The ground-state spin of Ni₈Cu₂ as a 10-site fragment of the kagome lattice

Sites 1…8 are Ni²⁺ (s = 1); sites 9, 10 are Cu²⁺ (s = 1/2). H = Σ J Sᵢ·Sⱼ over 12 bonds (model values, cm⁻¹):
J = 60 on 9–10
J = 40 on 8–9, 8–10
J = 10 on 1–2, 2–5, 2–6, 3–4, 3–7, 4–5, 4–8, 5–6, 5–8
Without diagonalizing, which total spin from 0 to 9 has the least energy E(S)? M is the total Sᶻ.

Bounds are rounded outwards (lower ones down, upper ones up) unless marked “about”. Differences and the percentage come from the printed bounds.

Lieb–Mattis fails on the loop 2–5–6–2, with its 3 antiferromagnetic bonds. A best collinear state turns 2, 3, 8 down and frustrates 4–5, 5–6, 9–10, for an energy −145 + 2×35 = −75 and |M| = 3. Others tie with it at |M| = 1.

S(A) sums the spins on the sites A, and a ⊗ b → c gives the sizes of two spins and of their sum. In a coupled state Sᵢ acts as gᵢS(A) (projection theorem), with g = 1 at first. Joining A to B adds the energy K times the product S(A)·S(B), where K = Σ J gᵢgⱼ over the bonds between them:
  Align S(4,6) to 2: g = 1/2.
  Align S(9,10) to 1: g = 1/2, inner bonds 60×0.25 = 15.
  S(4,6) with S₅, 2 ⊗ 1 → 1: product (2 − 6 − 2)/2 = −3, K = 2×10×(1/2) = 10, energy −30; g scales by (6 − 3)/2 = 3/2 and −1/2.
  S₈ with S(9,10), 1 ⊗ 1 → 0: product (0 − 2 − 2)/2 = −2, K = 2×40×(1/2) = 40, energy −80.
  S₁ with S₂, 1 ⊗ 1 → 0: product (0 − 2 − 2)/2 = −2, K = 10, energy −20.
  S(4,5,6) with S₇, 1 ⊗ 1 → 2: product (6 − 2 − 2)/2 = 1, K = 0, energy 0; g scales by 1/2 and 1/2.
  S₃ with S(4,5,6,7), 1 ⊗ 2 → 1: product (2 − 2 − 6)/2 = −3, K = 10×(3/8) + 10×(1/2) = 8.75, energy −26.25.
So min E ≤ 15 − 30 − 80 − 20 − 26.25 = −141.25, with S = 1 carried by S(3…7). A matrix-product state certifies E(1) ≤ −148.46. Any sector with a lower bound above that is out.

Split H − 40M into solvable pieces, whose minima add up to a lower bound. M′ is a piece's own M:
  10 S₁·S₂ − 20M′ is least at 1 ⊗ 1 → 1: 10×(−1) − 20×1 = −30
  10 S₃·S₄ − 20M′ is least at 1 ⊗ 1 → 1: 10×(−1) − 20×1 = −30
  10 S₃·S₇ − 20M′ is least at 1 ⊗ 1 → 1: 10×(−1) − 20×1 = −30
  20 S₉·S₁₀ − 20M′ is least at 1/2 ⊗ 1/2 → 0: 20×(−0.75) − 20×0 = −15
  5 S(2,5,6)² − 20M′ is least at spin 1: 5×2 − 20×1 = −10
  5 S(4,5,8)² − 20M′ is least at spin 1: 5×2 − 20×1 = −10
  20 S(8,9,10)² − 20M′ is least at spin 0: 20×0 − 20×0 = 0
Bonds in several pieces get their full J: 40 + 20 = 60 on 9–10. The pieces' fields total 20 on 1, 6, 7; 2×20 = 40 on 2, 3, 4, 5, 8, 9, 10. The field missing on single spins costs at most 3×20×1 = 60. Subtract the squares' s(s+1) terms, 130. The sum is −30 − 30 − 30 − 15 − 10 − 10 − 60 − 130 = −315, so at M = S, E(S) ≥ −315 + 40S. That reaches −148.46 at S ≈ 4.16, and excludes S ≥ 5.

A moment bound minimizes ⟨H⟩ requiring only ⟨O†O⟩ ≥ 0 for spin polynomials O of a given degree (at degree 3, scalars and vectors on connected sites), and that S² acts as S(S+1) in the moments used. Optimality adds two facts about a sector's lowest state: ⟨[H, Sᵢ·Sⱼ×Sₖ]⟩ = 0, and ⟨[O, [H, O]]⟩ ≥ 0 for O = Σ c Sᵢ·Sⱼ. Certified bounds on E(S) (costs are for S = 1), with a dash where one wasn't run:
S | multiplets | degree 1 (37 moments, <0.1 s) ≥ | degree 2 (731, 0.4 s) ≥ | + optimality (731, 0.9 s) ≥ | + degree 3 (1702, 4 s) ≥ | trial ≤
0 | 323 | −191.05 | −148.73 | −148.35 | −147.47 | −147.30
1 | 835 | −191.67 | −150.31 | −149.93 | −148.70 | −148.46
2 | 1030 | −190.99 | −145.36 | −144.84 | −143.35 | −142.93
3 | 910 | −182.63 | −132.46 | – | – | –
4 | 622 | −166.78 | −111.94 | – | – | –
The spins not listed are already excluded.

Degree 1 removes none; degree 2 removes S = 2, 3 and 4; optimality removes S = 0. E(1) is enclosed to 0.24 cm⁻¹ (0.16% of 148.46). So the ground state has S = 1. The lowest level of another spin lies between −147.47 + 148.46 = 0.99 and −147.3 + 148.7 = 1.4 cm⁻¹ higher. In H − hM, no higher spin crosses before h = −143.35 + 148.46 = 5.11 cm⁻¹, about 5.5 T at g = 2 (0.9337 cm⁻¹ per tesla).

Uncertified mean ⟨Sᶻᵢ⟩ at M = S = 1 in the last relaxation (trial state in brackets): 0.39 (0.38) on {1}, −0.26 (−0.26) on {2}, −0.33 (−0.34) on {3}, 0.40 (0.41) on {4}, −0.33 (−0.34) on {5}, 0.61 (0.61) on {6}, 0.52 (0.52) on {7}, −0.02 (−0.02) on {8}, 0.01 (0.01) on {9,10}. Over all sites they add up to M, apart from rounding.